A particle in a polyomino of 20 squares

· · A · · ·
B C D E F ·
G H I J K L
M N O P Q ·
R S · T · ·

A to T are unit squares. Bound the lowest eigenvalue λ of the continuum −∇² in the lettered region, with ψ = 0 on its walls. Then bound the probabilities of some well-occupied squares.

Bounds, including those on probabilities, are rounded outwards (lower ones down, upper ones up). Gaps and the probabilities' ranges come from the printed bounds.

Enlarging the region lowers λ, so the enclosing 6×5 box gives λ ≥ π²(1/36 + 1/25) ≥ 0.6689. Rounding it into a disc of the same area 20 also lowers it (Faber–Krahn), so λ ≥ 2.4048²π/20 ≥ 0.9084. Along a wall-to-wall chord of length ℓ, the kinetic energy is at least π²/ℓ² per unit probability. Summed over the axis-parallel chords through a point, 1/ℓ² is 1/36 + 1/16 = 13/144 in G, H, I and J; 1/25 + 1/16 = 41/400 in B, C, D, E, M, N, O and P; 1/36 + 1/9 = 5/36 in K; 1/25 + 1/9 = 34/225 in F and Q; 1/16 + 1/4 = 5/16 in R and S; 1/36 + 1 = 37/36 in L; and no less in A and T. So λ ≥ 13π²/144 ≥ 0.8910.

The inscribed 5×3 rectangle BCDEFGHIJKMNOPQ gives λ ≤ 34π²/225 ≤ 1.492. A better trial state mixes the normalized ground states of three rectangles, each extended by zero: u₁ on BCDEFGHIJKMNOPQ (5×3, level 1.492), u₂ on BCGHMNRS (2×4, level 3.085) and u₃ on ADIO (1×4, level 10.49). Where they overlap, (∫uᵢuⱼ, ∫∇uᵢ·∇uⱼ) is (0.406, 0.411) for u₁u₂; (0.502, 0.509) for u₁u₃. These are rounded to the safe side, and ψ = 20u₁ + 2u₂ + u₃ has ∫ψ² ≥ 457.56 and ∫|∇ψ|² ≤ 672.87, so λ ≤ 1.471.

Hersch's method gives each shared edge its own number p, and adds p∫ψ² over that edge to the energy on one side and −p∫ψ² on the other, which changes nothing in total. Each square then separates into intervals with these Robin coefficients at their ends (∞ at walls), and λ is at least the lowest square's level. The table gives each interval's two coefficients and its ground state, with rounded constants and coordinates measured within the square, and adds up the exact levels, each rounded down.

square | x ends: ground state | y ends: ground state | level ≥
A | (∞, ∞): sin(πx) | (−2.95, ∞): sinh(2.93(1−y)) | 9.869 − 8.605 = 1.264
B | (∞, −0.87): sin(0.616x) | (−0.68, ∞): sin(0.949(1−y)) | 0.380 + 0.900 = 1.280
C | (0.87, −0.43): sin(0.240x + 0.27) | (−0.56, ∞): sin(1.10(1−y)) | 0.057 + 1.209 = 1.266
D | (0.43, 0.43): cos(0.895x − 0.45) | (−0.53, 2.95): sin(0.684(1−y) + 0.23) | 0.801 + 0.467 = 1.268
E | (−0.43, 0.73): sinh(0.112(1−x) + 0.16) | (−0.53, ∞): sin(1.13(1−y)) | −0.013 + 1.284 = 1.271
F | (−0.73, ∞): sin(0.876(1−x)) | (−0.82, ∞): sin(0.722(1−y)) | 0.767 + 0.520 = 1.287
G | (∞, −0.84): sin(0.682x) | (0.23, 0.68): cos(0.898y − 0.25) | 0.464 + 0.807 = 1.271
H | (0.84, −0.17): cos(0.655x − 0.91) | (0.35, 0.56): cos(0.915y − 0.37) | 0.428 + 0.836 = 1.264
I | (0.17, 0.21): cos(0.607x − 0.27) | (0.44, 0.53): cos(0.946y − 0.44) | 0.367 + 0.894 = 1.261
J | (−0.21, 0.75): cos(0.568x + 0.35) | (0.5, 0.53): cos(0.973y − 0.47) | 0.323 + 0.947 = 1.270
K | (−0.75, 2.95): sinh(0.0849(1−x) + 0.029) | (0.62, 0.82): cos(1.13y − 0.50) | −0.008 + 1.276 = 1.268
L | (−2.95, ∞): sinh(2.93(1−x)) | (∞, ∞): sin(πy) | −8.605 + 9.869 = 1.264
M | (∞, −0.68): sin(0.949x) | (0.89, −0.23): cos(0.609y − 0.97) | 0.900 + 0.371 = 1.271
N | (0.68, 0.19): cos(0.875x − 0.66) | (1.68, −0.35): sin(0.713y + 0.40) | 0.765 + 0.508 = 1.273
O | (−0.19, −0.03): cosh(0.481(1−x) − 0.063) | (∞, −0.44): sin(1.23y) | −0.231 + 1.503 = 1.272
P | (0.03, 0.93): cos(0.860x − 0.035) | (2.95, −0.5): sin(0.727y + 0.24) | 0.738 + 0.527 = 1.265
Q | (−0.93, ∞): sin(0.455(1−x)) | (∞, −0.62): sin(1.03y) | 0.207 + 1.057 = 1.264
R | (∞, −0.66): sin(0.976x) | (∞, −0.89): sin(0.568y) | 0.953 + 0.322 = 1.275
S | (0.66, ∞): sin(1.90(1−x)) | (∞, −1.68): sinh(1.53y) | 3.626 − 2.339 = 1.287
T | (∞, ∞): sin(πx) | (∞, −2.95): sinh(2.93y) | 9.869 − 8.605 = 1.264

Hence λ ≥ 1.261, set by I. Subdividing tightens this. Each row below uses the optimal p on its grid for the lower bound, and Rayleigh–Ritz with piecewise biquadratic functions for the upper one. Graded parts grow as 1:3:5:… from both ends.

parts per side | numbers p | functions | lower | upper | gap/upper | time
1 | 28 | 57 | 1.268 | 1.345 | 5.7% | 8 ms
2 equal | 136 | 273 | 1.289 | 1.336 | 3.5% | 20 ms
4 equal | 592 | 1185 | 1.309 | 1.332 | 1.7% | 60 ms
8 equal | 2464 | 4929 | 1.3201 | 1.3299 | 0.74% | 0.3 s
8 graded | 2464 | 4929 | 1.3243 | 1.3291 | 0.36% | 0.3 s
16 graded | 10048 | 20097 | 1.3275 | 1.3289 | 0.11% | 1.4 s

The certificate's 1.261 closes 84% of the gap between Faber–Krahn's 0.9084 and the upper bound 1.3289.

Add a potential ±v where the ground state has probability P. As a trial state it gives λ(±v) ≤ λ ± vP, so with λ ≤ 1.3289, Hersch's lower bounds on λ(+v) and λ(−v) confine P.

place | v | λ(+v) ≥ | λ(−v) ≥ | proved range of P | best trial state
I | 0.2 | 1.3680 | 1.2834 | 19.5% to 22.8% | 21.2%
H | 0.2 | 1.3556 | 1.2952 | 13.3% to 16.9% | 15.1%
J | 0.2 | 1.3534 | 1.2974 | 12.2% to 15.8% | 14.0%
D | 0.5 | 1.3637 | 1.2838 | 6.9% to 9.1% | 7.9%